Temple and Schur bounds for Mn₅ as an edge-capped cubane

Sites 1, 2, 5 are Mn⁴⁺ (s = 3/2); sites 3, 4 are Mn³⁺ (s = 2). H = Σ J Sᵢ·Sⱼ over 8 bonds (model values, cm⁻¹):
J = 60 on 1–3, 1–4, 2–3, 2–4
J = −10 on 1–5, 2–5
J = −8 on 1–2, 3–4
Bound E(S), the lowest energy of total spin S, and find the ground state's spin.

Bounds are rounded outwards (lower ones down, upper ones up), and the squared elements w and the terms of Schur's sum are rounded up. Errors and differences come from the printed numbers.

With S(…) summing spins, H is H₀ = −8 S₁·S₂ − 8 S₃·S₄ + 60 S(1,2)·S(3,4) plus V = −10 S₁·S₅ − 10 S₂·S₅. If S(1,2), S(3,4) and S(1,2,3,4) have spins a, b and c, H₀ has Kambe's levels ε = −34 a(a+1) − 34 b(b+1) + 30 c(c+1) + 78. Piece by piece,
  −10 S₁·S₅ ≥ −10×(3/2)×(3/2) = −22.5
  −10 S₂·S₅ ≥ −10×(3/2)×(3/2) = −22.5
So V ≥ −22.5 − 22.5 = −45.

By Weyl, a sector's nth level is at least its nth ε − 45; ρ is this bound for n = 2. Its first Kambe state has ⟨H⟩ = η ≥ E, where each bond of V adds J × projection factors × the dot product of the groups it joins. V's squared elements w to other states follow from 6j symbols, and only nonzero ones are listed. Temple gives E ≥ η − Σw/(ρ − η) if η < ρ. The Schur complement gives E ≥ L if L < ρ and Σ w/(ε − 45 − L) ≤ η − L.

S = 1/2, 23 multiplets: (a, b, c) = (3, 4, 1) at ε = −950, (3, 4, 2) at −830, (3, 3, 1) at −678, (2, 4, 2) at −626, …
  η = −950 − 10×(−3/4)×(−5/2) − 10×(−3/4)×(−5/2) = −987.5, and ρ = −875.
  To (3, 4, 2) at −830: w = (−10 − 10)²×45/64 = 281.25
  Temple: E ≥ −987.5 − 281.25/112.5 ≥ −990.00.
  Schur: L = −989.95 works, as 281.25/114.95 ≤ 2.447 ≤ 2.45.

S = 3/2, 40 multiplets: (a, b, c) = (3, 4, 1) at ε = −950, (3, 4, 2) at −830, (3, 3, 0) at −738, (3, 3, 1) at −678, …
  η = −950 − 10×(−3/4)×(−1) − 10×(−3/4)×(−1) = −965, and ρ = −875.
  To (3, 4, 2) at −830: w = (−10 − 10)²×9/4 = 900
  Temple: E ≥ −965 − 900/90 ≥ −975.00.
  Schur: L = −974.09 works, as 900/99.09 ≤ 9.083 ≤ 9.09.

S = 5/2, 46 multiplets: (a, b, c) = (3, 4, 1) at ε = −950, (3, 4, 2) at −830, (3, 3, 1) at −678, (3, 4, 3) at −650, …
  η = −950 − 10×(−3/4)×(3/2) − 10×(−3/4)×(3/2) = −927.5, and ρ = −875.
  To (3, 4, 2) at −830: w = (−10 − 10)²×189/64 < 1181.3
  Temple: E ≥ −927.5 − 1181.3/52.5 ≥ −950.01.
  Schur: L = −944.5 works, as 1181.3/69.5 ≤ 16.9972 ≤ 17.

Diagonalization certifies −989.35214 ≤ E(1/2) ≤ −989.35213. Errors from that upper end, relative to η − E ≈ −987.5 + 989.35213 = 1.85213, with Schur and Ritz keeping the lowest Kambe states exactly:
  Weyl: ≥ −995 (305%)
  Temple: ≥ −990.00 (35%)
  1 state: ≥ −989.95 (32%), ≤ −987.5 (100%)
  2 states: ≥ −989.35214 (<0.01%), ≤ −989.35213 (<0.01%)
Second-order perturbation theory, −987.5 − 281.25/120 ≈ −989.84, is too low by 26% of η − E.

For other spins Weyl gives E(7/2) ≥ −875 from (3, 4, 2), E(9/2) ≥ −695 from (3, 4, 3), E(11/2) ≥ −455 from (3, 4, 4), and no less for the rest. So S = 1/2 is lowest, by between −974.09 + 989.35213 = 15.26213 and −965 + 989.35214 = 24.35214 cm⁻¹.